Is there a gap in a chain of 3 species with biased exchange?

Each site of an infinite chain has the states |0⟩, |1⟩, |2⟩, and H = Σhᵢ, where hᵢ acts on 2 consecutive sites as P₁ + P₂ + P₃ + (1/4)P₄, with orthogonal projectors on
P₁: |01⟩ − 2|10⟩
P₂: 2|02⟩ − 3|20⟩
P₃: |12⟩ − 3|21⟩
P₄: the span of |11⟩, |22⟩
Bound Δ, the infimum of the positive spectrum over all finite defects and domain walls between zero-energy states.

All bounds are rounded outwards (lower ones down, upper ones up). The percentage width comes from the printed bounds, as does the percentage after “at least”, which is rounded down.

The moves conserve the counts N(1) and N(2). Up to period 3, the repeating pattern on which no term acts is 0.

Upper bounds. H maps a finite defect in such patterns only to other shapes and positions of it, and any positive level among these is at least Δ (z is the Bloch phase per step, tried at ±1). A search of hundreds of defects for low levels gave these examples:
- …000 1 000… only hops, in steps of 1. On it 5H = 5 − 2z − 2z⁻¹. At z = 1 this is 1/5.
- …000 2 000… only hops, in steps of 1. On it 13H = 13 − 6z − 6z⁻¹. At z = 1 this is 1/13.

On 3 sites, h₁+h₂ splits the strings on which it acts into connected classes:
001 010 100: [[1,−2,0], [−2,5,−2], [0,−2,4]]/5, eigenvalues 0, 3/5, 7/5
002 020 200: [[4,−6,0], [−6,13,−6], [0,−6,9]]/13, eigenvalues 0, 7/13, 19/13
011 101 110: [[9,−8,0], [−8,20,−8], [0,−8,21]]/20, characteristic polynomial 400x³ − 1000x² + 661x − 93, eigenvalues 0.192, 0.804, 1.50
012 021 102 120 201 210: [[39,−39,−52,0,0,0], [−39,157,0,0,−60,0], [−52,0,144,−60,0,0], [0,0,−60,103,0,−39], [0,−60,0,0,116,−52], [0,0,0,−39,−52,221]]/130, characteristic polynomial x(x − 2)(650x² − 1300x + 497)², eigenvalues 0, 0.515 (×2), 1.49 (×2), 2
022 202 220: [[29,−24,0], [−24,52,−24], [0,−24,49]]/52, characteristic polynomial 2704x³ − 6760x² + 4325x − 557, eigenvalues 0.172, 0.770, 1.56
111 (and 1 more with this spectrum): 1/2
112 121 211 (and 1 more with this spectrum): [[7,−6,0], [−6,20,−6], [0,−6,23]]/20, characteristic polynomial 400x³ − 1000x² + 689x − 107, eigenvalues 0.219, 0.863, 1.42

A short certificate, checked exactly, is M = {h₁,h₂} + ΣᵢΣ_P aᵢ(P) g(P) Pᵢ ≥ 0, where h = Σg(P) P:
projector | g | a₁, a₂ | g − Σa
P₁ | 1 | 0.6, 0.34 | 0.06
P₂ | 1 | 0.5, 0.44 | 0.06
P₃ | 1 | 0.2, 0.74 | 0.06
P₄ | 1/4 | 0.05, 0.14 | 0.06
The anticommutators have total weight 1 at distance 1, as in H², and farther terms commute and have products ≥ 0. So the translates of M add up to at most H² − 0.06H, and Δ ≥ 0.06.

Lower bounds. Let εₘ be the least nonzero level of m consecutive terms with open ends. Terms more than 1 apart commute, so their products are ≥ 0, and ‖h‖ ≤ 1. Squaring the block and adding its translates, as Knabe did, then gives Δ ≥ (mεₘ − 1)/(m − 1), which no length below makes positive. More flexibly, a semidefinite program makes Σᵢⱼhᵢhⱼ/(m − |i − j|) − γΣhᵢ/m + Y⊗1 − 1⊗Y ≥ 0 on the block, where Y acts on the excited states of m − 1 terms, within each class of strings that they connect. Over all translates Y cancels and only distant products are missing, so H² ≥ γH and Δ ≥ γ.
m | largest matrix | εₘ ≥ | in the class of | unknowns in Y | γ | seconds
2 | 6 | 0.1717 | 022 | 5 | 0.0769230 | 0.03
3 | 12 | 0.1372 | 0022 | – | not run | 0.01
4 | 30 | 0.1189 | 00022 | – | not run | 0.02
5 | 90 | 0.1081 | 000022 | – | not run | 0.03
6 | 210 | 0.1011 | 0000022 | – | not run | 0.1

What mattered at m = 2. Each version of that inequality is limited by a worst block state (uncertified), whose products at distance 0, 1, … add up to about the best γ, in units of its energy. With Y = 0 it has 35, 65% of its energy on successive terms, whereas Y forces equal shares.
version | % of its energy in the leading parts of h | products by distance | γ
Y = 0 | P₄: 86, P₂: 14 | 0.3558, −0.3349 | 0.0208
full | P₂: 100 | 1.0000, −0.9231 | 0.0769230

So 0.0769230 ≤ Δ ≤ 1/13, a width of under 0.001% of the upper bound. The level ε₆ exceeds Δ by at least 31%.